Spectral gap of a quantum graph with twelve vertices and 13 wires

The wires are AG, BD, CF, DE, DG, EJ of length 1; AB, AC, BH, CI, EF, FK, GL of length 2. The Hamiltonian is −d²/dx², with ψ continuous and outgoing slopes that add up to zero at each vertex, so λ₁ = 0. Bound the gap λ₂. Which wire's length matters most?

Bounds are rounded outwards (lower ones down, upper ones up). Percentages and ratios come from the printed bounds.

Cutting BH, CI, EJ, FK or GL disconnects the graph, so rearrangement compares it only with an interval of the same length 20 (Nicaise): λ₂ ≥ π²/400 ≥ 0.0246.

From above, take ψ linear on each wire, with A = −3, B = −6, C = 6, D = −4, E = 0, F = 7, G = −5, H = −9, I = 9, J = 0, K = 10, L = −7.

wire | ℓ | ∫ψ′² | ∫ψ | ∫ψ²
AB | 2 | 9/2 | −9 | 42
AC | 2 | 81/2 | 3 | 18
AG | 1 | 4 | −4 | 49/3
BD | 1 | 4 | −5 | 76/3
BH | 2 | 9/2 | −15 | 114
CF | 1 | 1 | 13/2 | 127/3
CI | 2 | 9/2 | 15 | 114
DE | 1 | 16 | −2 | 16/3
DG | 1 | 1 | −9/2 | 61/3
EF | 2 | 49/2 | 7 | 98/3
EJ | 1 | 0 | 0 | 0
FK | 2 | 9/2 | 17 | 146
GL | 2 | 2 | −12 | 218/3
all | 20 | 111 | −3 | 649

With its mean removed, λ₂ ≤ 111/(649 − (−3)²/20) = 2220/12971 ≤ 0.1712.

On all such functions, ∫ψ′² − 0.15∫ψ² has the diagonal (1.75, 1.75, 1.75, 2.85, 2.3, 1.75, 2.3, 0.4, 0.4, 0.95, 0.4, 0.4) and the off-diagonals −1.025 for ℓ = 1 and −0.55 for ℓ = 2. Of its pivots 1.75, 1.58, 1.56, 2.18, 1.82, 0.885, 0.380, −0.412, 0.305, 0.672, 0.210, 0.169, one is negative, so these functions' gap exceeds 0.15. The rest of a general ψ vanishes at the vertices, adds its energy without a cross term, and costs at least π²/4. By Cauchy–Schwarz, 1/λ₂ ≤ 1/0.15 + 4/π², so λ₂ ≥ 0.1414. Dividing the wires into equal elements, the same two arguments give:

length | nodes | lower | upper | width/upper | time
1 | 19 | 0.1623 | 0.1651 | 1.7% | 2 ms
1/2 | 39 | 0.16267 | 0.16335 | 0.42% | 3 ms
1/4 | 79 | 0.16276 | 0.16294 | 0.11% | 6 ms
1/8 | 159 | 0.162788 | 0.162831 | 0.026% | 20 ms

On a wire of length ℓ, a solution of energy k² is fixed by its end values, which allows an exact count. The number of levels below k² is Σ⌊kℓ/π⌋ plus the number of negative Gaussian pivots of the vertex matrix with diagonal Σ cot kℓ and off-diagonals −1/sin kℓ.

Here every kℓ is below π, so only the pivots count.

k | pivots, A to L | count
0.40347 | 4.26, 3.81, 3.75, 5.30, 4.42, 2.02, 0.493, −2.96, 0.541, 1.47, 0.317, 0.00031 | 1
0.40349 | 4.26, 3.81, 3.75, 5.30, 4.42, 2.02, 0.493, −2.96, 0.541, 1.47, 0.316, −0.00032 | 2

The count alone gives 0.162788 ≤ λ₂ ≤ 0.162805, and its lower bound is 6.6 times the first one.

Shortening a wire cannot lower λ₂. Here each in turn loses a length of 1/2.

wire | trial ψ at its vertices | new λ₂ ≥ | new λ₂ ≤ | change of midpoint
AC | −3, 6 | 0.18045 | 0.18046 | +11%
EF | 0, 7 | 0.17490 | 0.17491 | +7.4%
DE | −4, 0 | 0.17445 | 0.17446 | +7.2%
AB | −3, −6 | 0.16767 | 0.16768 | +3.0%
BH | −6, −9 | 0.17047 | 0.17048 | +4.7%
CI | 6, 9 | 0.17103 | 0.17104 | +5.1%
FK | 7, 10 | 0.17356 | 0.17357 | +6.6%
AG | −3, −5 | 0.16719 | 0.16720 | +2.7%
BD | −6, −4 | 0.16916 | 0.16917 | +3.9%
GL | −5, −7 | 0.16708 | 0.16709 | +2.6%
CF | 6, 7 | 0.16863 | 0.16864 | +3.6%
DG | −4, −5 | 0.16532 | 0.16533 | +1.6%
EJ | 0, 0 | 0.16279 | 0.16280 | unresolved

Among these, the largest rise is 11%, for AC.